An electron in a nanocrystal of cubic symmetry with 48 facets

In nm, the crystal is cut out by 2x + y + z ≤ 6 and 3x + y + z ≤ 8, with their images under every permutation and sign change of x, y and z. Bound the lowest eigenvalue λ of the continuum −∇² with hard walls, and the confinement energy 38.1λ/m meV for an effective mass of m = 0.13 electron masses.

Bounds are rounded outwards (lower ones down, upper ones up). Gaps, percentages and energies in meV come from the printed bounds.

facet | copies | corners | area | distance from (0, 0, 0) | copies×area/distance
2x + y + z = 6 | 24 | (2, 2, 0), (3/2, 3/2, 3/2), (2, 0, 2) | √6/2 | √6 | 12
3x + y + z = 8 | 24 | (8/3, 0, 0), (2, 2, 0), (2, 0, 2) | 2√11/3 | 8√11/11 | 22

The volume is 24 + 128/3 = 200/3, and a ball of that volume has a lower level (Faber–Krahn), so λ ≥ 1.559. A trial state that is constant on scaled copies of the surface gives λ ≤ π²Σ(area/distance)/(3×volume) ≈ π²×34.000/(3×66.667), at most 1.678.

The section at height z or −z has the area S = 64/3 − 16z/3 for 0 ≤ z ≤ 3/2, −8/3 + 80z/3 − 32z²/3 for 3/2 ≤ z ≤ 2 and 128 − 96z + 18z² for 2 ≤ z ≤ 8/3. By Faber–Krahn in the plane it costs at least V = (2.4048255…)²π/S, so the lowest level of −f″ + Vf is a lower bound. With each slab's least V, integrate −f″ + Vf = 1.44f downwards from f(8/3) = 0:

down to z | largest S | V ≥ | −f′/f
2.6 | 0.08000 | 227 | 19.7
2.5 | 0.5000 | 36.3 | 8.25
2.4 | 1.280 | 14.1 | 5.28
2.3 | 2.420 | 7.50 | 3.87
2.2 | 3.920 | 4.63 | 3.03
2.1 | 5.780 | 3.14 | 2.46
2 | 8.000 | 2.27 | 2.04
1.9 | 9.493 | 1.91 | 1.73
1.8 | 10.77 | 1.68 | 1.50
1.7 | 11.84 | 1.53 | 1.31
1.6 | 12.69 | 1.43 | 1.16
1.5 | 13.33 | 1.36 | 1.03
1.4 | 13.867 | 1.31 | 0.922
1.3 | 14.40 | 1.26 | 0.828
1.2 | 14.93 | 1.21 | 0.743
1.1 | 15.47 | 1.17 | 0.667
1 | 16.00 | 1.13 | 0.596
0.9 | 16.53 | 1.09 | 0.529
0.8 | 17.07 | 1.06 | 0.467
0.7 | 17.60 | 1.03 | 0.407
0.6 | 18.13 | 1.00 | 0.348
0.5 | 18.67 | 0.973 | 0.291
0.4 | 19.20 | 0.946 | 0.235
0.3 | 19.73 | 0.920 | 0.179
0.2 | 20.27 | 0.896 | 0.122
0.1 | 20.80 | 0.873 | 0.064
0 | 21.33 | 0.851 | 0.0054

With no node and f still growing at the middle, λ ≥ 1.44. Among states even under x → −x, y → −y and z → −z, Liu's Crouzeix–Raviart bound (8784 faces) puts the first two levels above 1.51 and 4.63. Given the second, Lehmann–Goerisch turns each Ritz upper bound into a lower one, here with polynomials on 42 tetrahedra:

degree | functions | lower | upper | gap/upper | time
2 | 67 | 1.570 | 1.603 | 2.1% | 10 ms
3 | 210 | 1.5805 | 1.5823 | 0.11% | 20 ms
4 | 482 | 1.58106 | 1.58153 | 0.030% | 50 ms
6 | 1581 | 1.581244 | 1.581327 | 0.0052% | 0.2 s

With 1.581244 ≤ λ ≤ 1.581327, the energy is 463.426 to 463.451 meV, of which Faber–Krahn proves 99% and the slices 91%. The lowest level that is odd under x → −x lies in [3.2318, 3.2331], by the same method, so it is 483.71 to 484.13 meV higher.